Bosons at fillings 2/3, 1 and 4 of the lowest Landau level, with V₀ = 1, V₂ = 1 and V₄ = 0.2

Spinless bosons on the infinite plane are confined to the lowest Landau level, with ν particles per flux quantum. A pair with relative angular momentum m costs Vₘ, with V₀ = 1, V₂ = 1 and V₄ = 0.2, and all others zero. We bound e, the least energy per particle, in this projected model.

Bounds are rounded outwards: lower ones down, and upper ones (the trial states' energies) up. Gaps and percentages come from the printed numbers.

The guiding centres Rⱼ have a structure factor s = ⟨|Σⱼ exp(ik·Rⱼ)|²⟩/N ≥ 0, averaged over angles and without the mean density's peak. Write x = k² and [f] = ∫s f exp(−x/2) dx. A particle has on average aₘ = 2ν − 2(−1)ᵐ + [Lₘ] ≥ 0 partners of relative angular momentum m, with Laguerre's Lₘ(x). The statistics make aₘ = 0 for odd m. With U = L₀ + L₂ + 0.2L₄ = 11/5 − (14/5)x + (11/10)x² − (2/15)x³ + (1/120)x⁴, e = ½ΣVₘaₘ = 2.2ν − 2.2 + [U]/2. Since s ≥ 0, any W ≤ U has [W] ≤ [U]. A certificate is a W whose moment the constraints bound from below. Interval arithmetic proves each inequality for all x > 0.

ν = 2/3.
W = −0.55L₁ + 0.54L₂ − 0.28L₃ − 0.07L₅ + 0.01L₇ = −0.35 + 0.59x − 0.79x²/2 + 0.63x³/6 − 0.14x⁵/120 + 0.07x⁶/720 − 0.01x⁷/5040 ≤ U

x | 0.5 | 1 | 1.9 | 4 | 7.7 | 10 | 15 | 21.9
U | 1.059 | 0.375 | 0.045 | 2.200 | 14.28 | 34.20 | 180 | 985
W | −0.141 | −0.051 | 0.041 | 1.581 | 14.21 | 31.76 | 156 | 981

So [W] = 2.86 + 0.7ν + 0.54a₂, and e ≥ −11/15 + 499/300 = 0.93.

ν = 1.
W = −0.51L₁ + 0.54L₂ − 0.26L₃ + 0.01L₄ = −0.22 + 0.17x − 0.18x²/2 + 0.22x³/6 + 0.01x⁴/24 ≤ U

x | 0.5 | 1 | 2 | 4 | 8.7 | 15
U | 1.059 | 0.375 | 0.067 | 2.200 | 21.04 | 180
W | −0.153 | −0.103 | 0.060 | 1.473 | 20.98 | 127

So [W] = 2.64 + 0.44ν + 0.54a₂ + 0.01a₄, and e ≥ 1.54.

ν = 4.
W = −0.4L₁ + 0.5L₂ − 0.3L₃ = −0.2 + 0.3x − 0.4x²/2 + 0.3x³/6 ≤ U

x | 0.5 | 1 | 1.8 | 4 | 9.3 | 15
U | 1.059 | 0.375 | 0.034 | 2.200 | 26.39 | 180
W | −0.094 | −0.050 | −0.016 | 1.000 | 25.51 | 128

So [W] = 2.4 + 0.4ν + 0.5a₂, and e ≥ 6.6 + 2 = 8.6.

From above, a condensate with one vortex in each cell of area 2π has e = νΣU(G²) exp(−G²/2), over all reciprocal vectors. The triangular lattice's first shells, of six each, have G² = 4π/√3 times 1, 3 and 4, where U = 11.96, 957.8 and 3499. The table sums all shells, unrounded, and its rectangular lattice is the best of 93 shapes tried. Laughlin's 1/p state has aₘ = 0 for m < p, so its energy is at most the largest that the constraints then allow.

State | ν = 2/3 | ν = 1 | ν = 4
triangular vortex lattice | 2.82 | 4.23 | 16.91
square vortex lattice | 2.83 | 4.24 | 16.93
rectangular vortex lattice, sides 1 : √10 | 2.06 | 3.09 | 12.35
domains of Laughlin's 1/2 and a vortex lattice | 2.42 (lattice at ν = 3/4) | 3.67 (lattice at ν = 5/4) | –

Optimized lower bounds follow, first from the pair constraints up to a given m, and last with one group of them left out.

Constraints | ν = 2/3 | ν = 1 | ν = 4 | Time
m ≤ 4 | 0.75 | 1.55 | 8.93 | 0.02 s
m ≤ 5 | 0.75 | 1.55 | 8.93 | 0.02 s
m ≤ 7 | 0.94 | 1.79 | 9.48 | 0.03 s
m ≤ 11 | 0.95 | 1.80 | 9.50 | 0.04 s
m ≤ 15 | 0.95 | 1.81 | 9.52 | 0.06 s
m ≤ 19 | 0.95 | 1.81 | 9.52 | 0.08 s
m ≤ 19 without the statistics' zeros | 0 | 0 | 6.59 | –
m ≤ 19 without aₘ ≥ 0 | −0.36 | 0.44 | 7.72 | –

With gaps relative to the best trial energy:
At ν = 2/3, 0.95 ≤ e ≤ 2.06 (54%).
At ν = 1, 1.81 ≤ e ≤ 3.09 (41%).
At ν = 4, 9.52 ≤ e ≤ 12.35 (23%).

The first amplitudes at the relaxations' optima are uncertified, and 0 means under 0.0005.

m | 0 | 2 | 4 | 6
ν = 2/3: aₘ with pair constraints | 1.78 | 0 | 0.68 | 10.42
in the best trial state | 2.37 | 1.27 | 2.38 | 5.75
ν = 1: aₘ with pair constraints | 3.21 | 0 | 2.07 | 13.38
in the best trial state | 3.56 | 1.90 | 3.56 | 8.63
ν = 4: aₘ with pair constraints | 16.33 | 0 | 13.61 | 38.93
in the best trial state | 14.23 | 7.60 | 14.25 | 34.51